Bazley against Temple for masses 1, 1 and 50 and charges −1, −1 and 20

In the 3D continuum (ħ = 1), three particles with masses 1, 1 and 50 and charges −1, −1 and 20 have
H = p₁²/2 + p₂²/2 + p₃²/100 + 1/r₁₂ − 20/r₁₃ − 20/r₂₃.
E is the bottom of the spectrum at zero total momentum, with no exchange symmetry imposed.

Final and intermediate bounds are rounded outwards (lower ones down, upper ones up). Gaps come from the printed bounds.

1. Bazley's projection. Dropping p₃²/100 leaves the masses 1 and 1 around a fixed centre. Without 1/r₁₂ the ground state is exp(−20r₁₃ − 20r₂₃), at −200 − 200 = −400, and the next level is 150 higher. That alone gives E ≥ −400. The bare ground state has ⟨r₁₂⟩ = 35/(16·20) = 7/64, so by Cauchy–Schwarz 1/r₁₂ is at least 1/(7/64) times its projector. That lifts this one state and leaves the next level where it is.
E ≥ −400 + min(1/(7/64), 150) = −2736/7 ≥ −390.86. It also shows that H's second level is at least −250.

2. Unscreened exponents. For ψ = exp(−19.6r₁₃ − 19.6r₂₃),
Hψ/ψ = −391.8432 − 0.008/r₁₃ − 0.008/r₂₃ + 1/r₁₂ − 7.6832·cos θ, with θ the angle at 3.
1/r₁₃ has mean and standard deviation 19.6, and 1/r₂₃ has 19.6; cos θ has mean 0 and variance 1/3. These are independent.
⟨1/r₁₂⟩ = 5·19.6/8 = 12.25
⟨1/r₁₂²⟩ = 2·19.6²/3 ≈ 256.107, so Var(1/r₁₂) ≈ 106.04
⟨1/(r₁₂r₁₃)⟩ = ⟨1/(r₁₂r₂₃)⟩ = 3·19.6²/4 = 288.12, so each covariance is about 48.02
⟨cos θ/r₁₂⟩ = 19.6/8 = 2.45
H's mean is −391.8432 − 0.008·19.6 − 0.008·19.6 + 12.25, between −379.91 and −379.90, so E ≤ −379.90. Its variance, about (0.008·19.6)² + (0.008·19.6)² + 7.6832²/3 + 106.04 − 0.016·48.02 − 0.016·48.02 − 15.3664·2.45, is at most 86.59.
Temple's inequality, mean − variance/(second level − mean), gives E ≥ −379.91 − 86.59/(379.90 − 250) ≥ −380.58.

3. Screened exponents. For ψ = exp(−19.3r₁₃ − 19.3r₂₃),
Hψ/ψ = −379.9398 − 0.314/r₁₃ − 0.314/r₂₃ + 1/r₁₂ − 7.4498·cos θ.
1/r₁₃ has mean and standard deviation 19.3, and 1/r₂₃ has 19.3.
⟨1/r₁₂⟩ = 5·19.3/8 = 12.0625
⟨1/r₁₂²⟩ = 2·19.3²/3 ≈ 248.3267, so Var(1/r₁₂) ≈ 102.82
⟨1/(r₁₂r₁₃)⟩ = ⟨1/(r₁₂r₂₃)⟩ = 3·19.3²/4 = 279.3675, so each covariance is about 46.561
⟨cos θ/r₁₂⟩ = 19.3/8 = 2.4125
H's mean is −379.9398 − 0.314·19.3 − 0.314·19.3 + 12.0625, between −380.00 and −379.99, so E ≤ −379.99. Its variance, about (0.314·19.3)² + (0.314·19.3)² + 7.4498²/3 + 102.82 − 0.628·46.561 − 0.628·46.561 − 14.8996·2.4125, is at most 100.4.
Temple's inequality gives E ≥ −380.00 − 100.4/(379.99 − 250) ≥ −380.78.

4. Retuned exponents, aimed at Temple's bound. For ψ = exp(−19.5r₁₃ − 19.5r₂₃),
Hψ/ψ = −387.855 − 0.11/r₁₃ − 0.11/r₂₃ + 1/r₁₂ − 7.605·cos θ.
1/r₁₃ has mean and standard deviation 19.5, and 1/r₂₃ has 19.5.
⟨1/r₁₂⟩ = 5·19.5/8 = 12.1875
⟨1/r₁₂²⟩ = 2·19.5²/3 = 253.5, so Var(1/r₁₂) ≈ 104.96
⟨1/(r₁₂r₁₃)⟩ = ⟨1/(r₁₂r₂₃)⟩ = 3·19.5²/4 = 285.1875, so each covariance is about 47.531
⟨cos θ/r₁₂⟩ = 19.5/8 = 2.4375
H's mean is −387.855 − 0.11·19.5 − 0.11·19.5 + 12.1875, between −379.96 and −379.95, so E ≤ −379.95. Its variance, about (0.11·19.5)² + (0.11·19.5)² + 7.605²/3 + 104.96 − 0.22·47.531 − 0.22·47.531 − 15.21·2.4375, is at most 75.46.
Temple's inequality gives E ≥ −379.96 − 75.46/(379.95 − 250) ≥ −380.55.

Result: −380.55 ≤ E ≤ −379.99. Relative to the trial state's total binding, 379.99, the gaps are 5.3% (no repulsion), 2.9% (Bazley), 0.16% (Temple, unscreened exponents), 0.21% (Temple, screened exponents) and 0.15% (Temple, retuned exponents). A large basis gives −380.04 (uncertified), 0.51 above the lower bound and 0.05 below the upper. By Eckart's inequality, the ground state's weight in exp(−19.3r₁₃ − 19.3r₂₃) is at least (379.99 − 250)/(380.55 − 250) ≥ 0.9957.

Second case. Three particles with masses 1, 1 and 200 and charges −1, −1 and 20 have
H = p₁²/2 + p₂²/2 + p₃²/400 + 1/r₁₂ − 20/r₁₃ − 20/r₂₃.

1. Bazley's projection. Dropping p₃²/400 leaves the masses 1 and 1 around a fixed centre. Without 1/r₁₂ the ground state is exp(−20r₁₃ − 20r₂₃), at −200 − 200 = −400, and the next level is 150 higher. That alone gives E ≥ −400. The bare ground state has ⟨r₁₂⟩ = 35/(16·20) = 7/64, so by Cauchy–Schwarz 1/r₁₂ is at least 1/(7/64) times its projector.
E ≥ −400 + min(1/(7/64), 150) = −2736/7 ≥ −390.86. It also shows that H's second level is at least −250.

2. Unscreened exponents. For ψ = exp(−19.9r₁₃ − 19.9r₂₃),
Hψ/ψ = −397.99005 − 0.0005/r₁₃ − 0.0005/r₂₃ + 1/r₁₂ − 1.98005·cos θ, with θ the angle at 3.
1/r₁₃ has mean and standard deviation 19.9, and 1/r₂₃ has 19.9; cos θ has mean 0 and variance 1/3. These are independent.
⟨1/r₁₂⟩ = 5·19.9/8 = 12.4375
⟨1/r₁₂²⟩ = 2·19.9²/3 ≈ 264.0067, so Var(1/r₁₂) ≈ 109.32
⟨1/(r₁₂r₁₃)⟩ = ⟨1/(r₁₂r₂₃)⟩ = 3·19.9²/4 = 297.0075, so each covariance is about 49.501
⟨cos θ/r₁₂⟩ = 19.9/8 = 2.4875
H's mean is −397.99005 − 0.0005·19.9 − 0.0005·19.9 + 12.4375, between −385.58 and −385.57, so E ≤ −385.57. Its variance, about (0.0005·19.9)² + (0.0005·19.9)² + 1.98005²/3 + 109.32 − 0.001·49.501 − 0.001·49.501 − 3.9601·2.4875, is at most 100.7.
Temple's inequality, mean − variance/(second level − mean), gives E ≥ −385.58 − 100.7/(385.57 − 250) ≥ −386.33.

3. Screened exponents. For ψ = exp(−19.6r₁₃ − 19.6r₂₃),
Hψ/ψ = −386.0808 − 0.302/r₁₃ − 0.302/r₂₃ + 1/r₁₂ − 1.9208·cos θ.
1/r₁₃ has mean and standard deviation 19.6, and 1/r₂₃ has 19.6.
⟨1/r₁₂⟩ = 5·19.6/8 = 12.25
⟨1/r₁₂²⟩ = 2·19.6²/3 ≈ 256.107, so Var(1/r₁₂) ≈ 106.04
⟨1/(r₁₂r₁₃)⟩ = ⟨1/(r₁₂r₂₃)⟩ = 3·19.6²/4 = 288.12, so each covariance is about 48.02
⟨cos θ/r₁₂⟩ = 19.6/8 = 2.45
H's mean is −386.0808 − 0.302·19.6 − 0.302·19.6 + 12.25, between −385.67 and −385.66, so E ≤ −385.66. Its variance, about (0.302·19.6)² + (0.302·19.6)² + 1.9208²/3 + 106.04 − 0.604·48.02 − 0.604·48.02 − 3.8416·2.45, is at most 110.0.
Temple's inequality gives E ≥ −385.67 − 110.0/(385.66 − 250) ≥ −386.49.

4. Retuned exponents, aimed at Temple's bound. For ψ = exp(−19.8r₁₃ − 19.8r₂₃),
Hψ/ψ = −394.0002 − 0.101/r₁₃ − 0.101/r₂₃ + 1/r₁₂ − 1.9602·cos θ.
1/r₁₃ has mean and standard deviation 19.8, and 1/r₂₃ has 19.8.
⟨1/r₁₂⟩ = 5·19.8/8 = 12.375
⟨1/r₁₂²⟩ = 2·19.8²/3 = 261.36, so Var(1/r₁₂) ≈ 108.22
⟨1/(r₁₂r₁₃)⟩ = ⟨1/(r₁₂r₂₃)⟩ = 3·19.8²/4 = 294.03, so each covariance is about 49.005
⟨cos θ/r₁₂⟩ = 19.8/8 = 2.475
H's mean is −394.0002 − 0.101·19.8 − 0.101·19.8 + 12.375, between −385.63 and −385.62, so E ≤ −385.62. Its variance, about (0.101·19.8)² + (0.101·19.8)² + 1.9602²/3 + 108.22 − 0.202·49.005 − 0.202·49.005 − 3.9204·2.475, is at most 88.00.
Temple's inequality gives E ≥ −385.63 − 88.00/(385.62 − 250) ≥ −386.28.

Result: −386.28 ≤ E ≤ −385.66. Relative to the trial state's total binding, 385.66, the gaps are 3.7% (no repulsion), 1.3% (Bazley), 0.17% (Temple, unscreened exponents), 0.22% (Temple, screened exponents) and 0.16% (Temple, retuned exponents). A large basis gives −385.72 (uncertified). By Eckart's inequality, the ground state's weight in exp(−19.6r₁₃ − 19.6r₂₃) is at least (385.66 − 250)/(386.28 − 250) ≥ 0.9954.

Third case. Bazley against Temple for masses 1, 1 and ∞ and charges −1, −1 and 20. Three particles with masses 1, 1 and ∞ and charges −1, −1 and 20 have
H = p₁²/2 + p₂²/2 + 1/r₁₂ − 20/r₁₃ − 20/r₂₃.
E is the bottom of the spectrum, with particle 3 fixed, with no exchange symmetry imposed.

1. Bazley's projection. Without 1/r₁₂ the ground state is exp(−20r₁₃ − 20r₂₃), at −200 − 200 = −400, and the next level is 150 higher. That alone gives E ≥ −400. The bare ground state has ⟨r₁₂⟩ = 35/(16·20) = 7/64, so by Cauchy–Schwarz 1/r₁₂ is at least 1/(7/64) times its projector.
E ≥ −400 + min(1/(7/64), 150) = −2736/7 ≥ −390.86. It also shows that H's second level is at least −250.

2. Unscreened exponents. For ψ = exp(−20r₁₃ − 20r₂₃),
Hψ/ψ = −400 + 1/r₁₂.
1/r₁₃ has mean and standard deviation 20, and 1/r₂₃ has 20, independently.
⟨1/r₁₂⟩ = 5·20/8 = 12.5
⟨1/r₁₂²⟩ = 2·20²/3 ≈ 266.667, so Var(1/r₁₂) ≈ 110.42
⟨1/(r₁₂r₁₃)⟩ = ⟨1/(r₁₂r₂₃)⟩ = 3·20²/4 = 300, so each covariance is about 50
H's mean is −400 + 12.5, or −387.5, so E ≤ −387.5. Its variance, about 110.42, is at most 110.5.
Temple's inequality, mean − variance/(second level − mean), gives E ≥ −387.5 − 110.5/(387.5 − 250) ≥ −388.31.

3. Screened exponents. For ψ = exp(−19.7r₁₃ − 19.7r₂₃),
Hψ/ψ = −388.09 − 0.3/r₁₃ − 0.3/r₂₃ + 1/r₁₂.
1/r₁₃ has mean and standard deviation 19.7, and 1/r₂₃ has 19.7, independently.
⟨1/r₁₂⟩ = 5·19.7/8 = 12.3125
⟨1/r₁₂²⟩ = 2·19.7²/3 ≈ 258.7267, so Var(1/r₁₂) ≈ 107.13
⟨1/(r₁₂r₁₃)⟩ = ⟨1/(r₁₂r₂₃)⟩ = 3·19.7²/4 = 291.0675, so each covariance is about 48.511
H's mean is −388.09 − 0.3·19.7 − 0.3·19.7 + 12.3125, between −387.60 and −387.59, so E ≤ −387.59. Its variance, about (0.3·19.7)² + (0.3·19.7)² + 107.13 − 0.6·48.511 − 0.6·48.511, is at most 118.8.
Temple's inequality gives E ≥ −387.60 − 118.8/(387.59 − 250) ≥ −388.47.

4. Retuned exponents, aimed at Temple's bound. For ψ = exp(−19.9r₁₃ − 19.9r₂₃),
Hψ/ψ = −396.01 − 0.1/r₁₃ − 0.1/r₂₃ + 1/r₁₂.
1/r₁₃ has mean and standard deviation 19.9, and 1/r₂₃ has 19.9, independently.
⟨1/r₁₂⟩ = 5·19.9/8 = 12.4375
⟨1/r₁₂²⟩ = 2·19.9²/3 ≈ 264.0067, so Var(1/r₁₂) ≈ 109.32
⟨1/(r₁₂r₁₃)⟩ = ⟨1/(r₁₂r₂₃)⟩ = 3·19.9²/4 = 297.0075, so each covariance is about 49.501
H's mean is −396.01 − 0.1·19.9 − 0.1·19.9 + 12.4375, between −387.56 and −387.55, so E ≤ −387.55. Its variance, about (0.1·19.9)² + (0.1·19.9)² + 109.32 − 0.2·49.501 − 0.2·49.501, is at most 97.44.
Temple's inequality gives E ≥ −387.56 − 97.44/(387.55 − 250) ≥ −388.27.

Result: −388.27 ≤ E ≤ −387.59. Relative to the trial state's total binding, 387.59, the gaps are 3.2% (no repulsion), 0.84% (Bazley), 0.19% (Temple, unscreened exponents), 0.23% (Temple, screened exponents) and 0.18% (Temple, retuned exponents). A large basis gives −387.66 (uncertified). By Eckart's inequality, the ground state's weight in exp(−19.7r₁₃ − 19.7r₂₃) is at least (387.59 − 250)/(388.27 − 250) ≥ 0.9950.